The transverse-field Ising model on a 3×5 grid, at Γ = 2

With Pauli matrices on 15 sites, H = C − Γ Σ Xᵢ and C = Σ J ZᵢZⱼ over 22 bonds:
J = 1 on the path 1–2–…–5, the path 6–7–…–10, the path 11–12–…–15, 1–6, 2–7, 3–8, 4–9, 5–10, 6–11, 7–12, 8–13, 9–14, 10–15
Bound the lowest energy E₀.

Bounds are rounded outwards (lower ones down, upper ones up), and the values g(b) are rounded down before they are summed. Errors come from the printed bounds.

C is least, −22, in 2 configurations, such as {2,4,6,8,10,12,14} down. So −22 − 15×2 = −52 ≤ E₀ ≤ −30, the energy with every X = 1. Give each site half of its bonds' energy, of size at most ½Σ|J|. Xᵢ anticommutes with that, so E₀ ≥ −4×√(2² + 1²) − 8×√(2² + 1.5²) − 3×√(2² + 2²) ≥ −37.430.

No off-diagonal element is positive, so E₀ ≥ min Hψ/ψ over configurations, for any ψ > 0 (Barta). Take ψ = r^(C/2) with r = 0.795. If flipping site i raises C by 2bᵢ, then Hψ/ψ = Σ g(bᵢ) with g(b) = −b/2 − 2×0.795ᵇ, which is at least −2.799 at b = 4, −2.505 at 3, −2.265 at 2, −2.09 at 1, −2 at 0, −2.016 at −1, −2.165 at −2, −2.481 at −3, −3.007 at −4. The worst configuration at 8 of the 21 values of C:
C | configurations | down spins of the worst | Hψ/ψ
−22 | 2 | {2,4,6,8,10,12,14} | 3g(4) + 8g(3) + 4g(2) ≥ −37.497
−18 | 8 | {1,3,5,7,9,11,13} | 3g(4) + 6g(3) + 3g(2) + 2g(1) + g(−2) ≥ −36.567
−16 | 40 | {2,4,6,8,12,14} | 2g(4) + 7g(3) + 3g(2) + 2g(0) + g(−3) ≥ −36.409
−6 | 2278 | {1,3,7,11,13} | g(4) + 5g(3) + 3g(2) + 2g(−1) + 2g(−2) + g(−3) + g(−4) ≥ −35.969
0 | 5824 | {1,3,7,11} | g(4) + 3g(3) + 2g(2) + g(1) + g(0) + g(−1) + 2g(−2) + 3g(−3) + g(−4) ≥ −35.73
8 | 1208 | {1,10,11} | g(3) + 2g(2) + g(1) + 2g(0) + 2g(−1) + g(−2) + 4g(−3) + 2g(−4) ≥ −35.26
18 | 8 | {1} | g(2) + 2g(−1) + 3g(−2) + 6g(−3) + 3g(−4) ≥ −36.699
22 | 2 | {} | 4g(−2) + 8g(−3) + 3g(−4) ≥ −37.529
The other 13 values of C give at least −36.408, so Barta's bound is E₀ ≥ −37.529.

The eigenvector certifies −33.48988 ≤ E₀ ≤ −33.48987. It has mean X ≈ 0.81, and weight ≈ 0.054 on the 2 minima of C. Optimized Barta and Rayleigh bounds, with sizes counted after symmetry, and errors from that upper end relative to the 3.48987 that it gains below −30:
  log ψ ∝ C (1 parameter): −37.498 (115%) and −33.139 (10%)
  a weight per bond (7 parameters, 0.1 s): −37.263 (108%) and −33.150 (9.7%)
  + ZᵢZⱼ at distance 2 (18 parameters, 0.6 s): −34.741 (36%) and −33.412 (2.2%)
  + all ZᵢZⱼ (34 parameters, 0.7 s): −34.182 (20%) and −33.465 (0.71%)
  + any function of each bᵢ (41 parameters, 0.8 s): −33.905 (12%) and −33.476 (0.40%)
Minimizing ⟨H⟩ subject only to ⟨O†O⟩ ≥ 0 needs no enumeration. It gives −34.001 (15%; 108 moments) with O spanned by 1 and single Paulis, −34.001 (15%; 233 moments) with bond ZZ too and −33.575 (2.4%; 1543 moments, 2 s) with all bond strings.

The two simple lower bounds at other fields, each retuned:
Γ | anticommutation ≥ | r | Barta ≥ | E₀ ≤
0.25 | −22.34 | 0.453 | −22.43 | −22.16
1 | −26.79 | 0.6764 | −26.94 | −24.73
3 | −50.30 | 0.8524 | −50.34 | −46.99
10 | −151.69 | 0.9514 | −151.71 | −150.55